Low levels of a potential that changes its power in six dimensions, bounded by tangent power laws

In the continuum in six dimensions, H = −∇² + V(r) (ħ = 1, mass ½), with V(r) = 30(1 + r²)^(1/4). A level (n,ℓ) has n radial nodes and angular momentum ℓ. Bound (0,0), (0,1), (1,1), (0,3), (2,0), (1,2), (0,4), (1,3) and (3,0), with errors relative to each level's kinetic energy.

Bounds are rounded outwards (lower ones down, upper ones up). Errors and gaps come from the printed numbers.

Here V′ = 15r/(1 + r²)^(3/4) is positive, and V″ = −7.5(r² − 2)/(1 + r²)^(7/4). If V is a convex function of h(r), each tangent c + a h lies below V and bounds every level from below, by min–max. Concavity gives upper bounds. Any contact radius t is valid. The tables round the best t, and give the tangent's a and c, the level in the potential a h, and the bound that results. Errors are measured from the middle of the node count's intervals, in the last table.

For h = −1/r, rV″ + 2V′ = 22.5r(2 + r²)/(1 + r²)^(7/4) is positive, so V is convex in h. Then a = 15t³/(1 + t²)^(3/4) and c = 15(2 + 3t²)/(1 + t²)^(3/4). The Coulomb levels give E ≥ c − 0.25a²/N², with N = n + ℓ + 2.5. This is best where t³V′ = 15t⁴/(1 + t²)^(3/4) equals 2N².
level | N | t | a | c | level of a h | lower | error
(0,0) | 2.5 | 1.11 | 11.234 | 46.790 | −5.048 | 41.74 | 28%
(0,1) | 3.5 | 1.38 | 17.719 | 52.004 | −6.407 | 45.59 | 20%
(1,1) | 4.5 | 1.64 | 24.854 | 56.733 | −7.626 | 49.10 | 42%
(0,3) | 5.5 | 1.88 | 32.076 | 60.839 | −8.503 | 52.33 | 12%
(2,0) | 4.5 | 1.64 | 24.854 | 56.733 | −7.626 | 49.10 | 65%
(1,2) | 5.5 | 1.88 | 32.076 | 60.839 | −8.503 | 52.33 | 34%
(0,4) | 6.5 | 2.1 | 39.16 | 64.401 | −9.074 | 55.32 | 10%
(1,3) | 6.5 | 2.1 | 39.16 | 64.401 | −9.074 | 55.32 | 29%
(3,0) | 5.5 | 1.88 | 32.076 | 60.84 | −8.50 | 52.3 | 72%

For h = r², rV″ − V′ = −22.5r³/(1 + r²)^(7/4) is negative, so V is concave in h. Then a = 7.5/(1 + t²)^(3/4) and c = 7.5(4 + 3t²)/(1 + t²)^(3/4). The oscillator gives E ≤ c + M√a, with M = 4n + 2ℓ + 6. This is best where t³V′ = 15t⁴/(1 + t²)^(3/4) equals 0.5M².
level | M | t | a | c | level of a h | upper | error
(0,0) | 6 | 1.25 | 3.7031 | 32.171 | 11.546 | 43.72 | 7.9%
(0,1) | 8 | 1.51 | 3.07713 | 33.3570 | 14.0334 | 47.40 | 7.0%
(1,1) | 12 | 2 | 2.24302 | 35.8884 | 17.9721 | 53.87 | 15%
(0,3) | 12 | 2 | 2.24302 | 35.8884 | 17.9721 | 53.87 | 5.5%
(2,0) | 14 | 2.2 | 1.9964 | 36.974 | 19.781 | 56.76 | 20%
(1,2) | 14 | 2.2 | 1.9964 | 36.974 | 19.781 | 56.76 | 14%
(0,4) | 14 | 2.2 | 1.9964 | 36.974 | 19.781 | 56.76 | 4.9%
(1,3) | 16 | 2.5 | 1.6975 | 38.618 | 20.846 | 59.47 | 13%
(3,0) | 18 | 2.7 | 1.535 | 39.71 | 22.30 | 62.1 | 24%

For h = √r, rV″ + V′/2 = 22.5r/(1 + r²)^(7/4) is positive, so V is convex in h. Then a = 30t^(3/2)/(1 + t²)^(3/4) and c = 30/(1 + t²)^(3/4). By scaling, E ≥ c + ε a^(4/5), where ε is a node-count bound for −∇² + √r.
level | ε | t | a | c | level of a h | lower | error
(0,0) | 2.4885 | 1.19 | 20.0958 | 15.481 | 27.442 | 42.92 | 6.6%
(0,1) | 2.8118 | 1.46 | 22.4815 | 12.744 | 33.919 | 46.66 | 3.9%
(1,1) | 3.242 | 1.86 | 24.798 | 9.776 | 42.301 | 52.07 | 6.7%
(0,3) | 3.3303 | 1.95 | 25.181 | 9.247 | 43.989 | 53.23 | 1.8%
(2,0) | 3.3963 | 2 | 25.377 | 8.972 | 45.140 | 54.11 | 9.5%
(1,2) | 3.4676 | 2.1 | 25.7367 | 8.457 | 46.609 | 55.06 | 4.7%
(0,4) | 3.5493 | 2.2 | 26.0583 | 7.9857 | 48.1836 | 56.16 | 1.3%
(1,3) | 3.6735 | 2.3 | 26.347 | 7.553 | 50.311 | 57.86 | 3.4%
(3,0) | 3.7412 | 2.4 | 26.606 | 7.156 | 51.641 | 58.79 | 8.7%

A validated node count gives the true levels. They are shown with the gap between the best bounds above, the uncertified kinetic energy and mean radius, and the local power 1 + rV″/V′ there:
level | E between | envelope gap | ⟨T⟩ | ⟨r⟩ | power
(0,0) | 43.282 and 43.283 | 15% | 5.51 | 1.22 | 1.10
(0,1) | 46.925 and 46.926 | 11% | 6.76 | 1.49 | 0.97
(1,1) | 52.627 and 52.628 | 21% | 8.38 | 1.95 | 0.81
(0,3) | 53.386 and 53.387 | 7.3% | 8.77 | 1.98 | 0.80
(2,0) | 54.955 and 54.956 | 30% | 8.94 | 2.15 | 0.77
(1,2) | 55.494 and 55.495 | 18% | 9.23 | 2.18 | 0.76
(0,4) | 56.286 and 56.287 | 6.3% | 9.59 | 2.22 | 0.75
(1,3) | 58.203 and 58.204 | 16% | 9.99 | 2.41 | 0.72
(3,0) | 59.678 and 59.679 | 32% | 10.2 | 2.58 | 0.70

Of the eight steps between these levels in order of energy, the envelopes prove (0,0) < (0,1), (0,1) < (1,1), (0,3) < (2,0) and (0,4) < (1,3).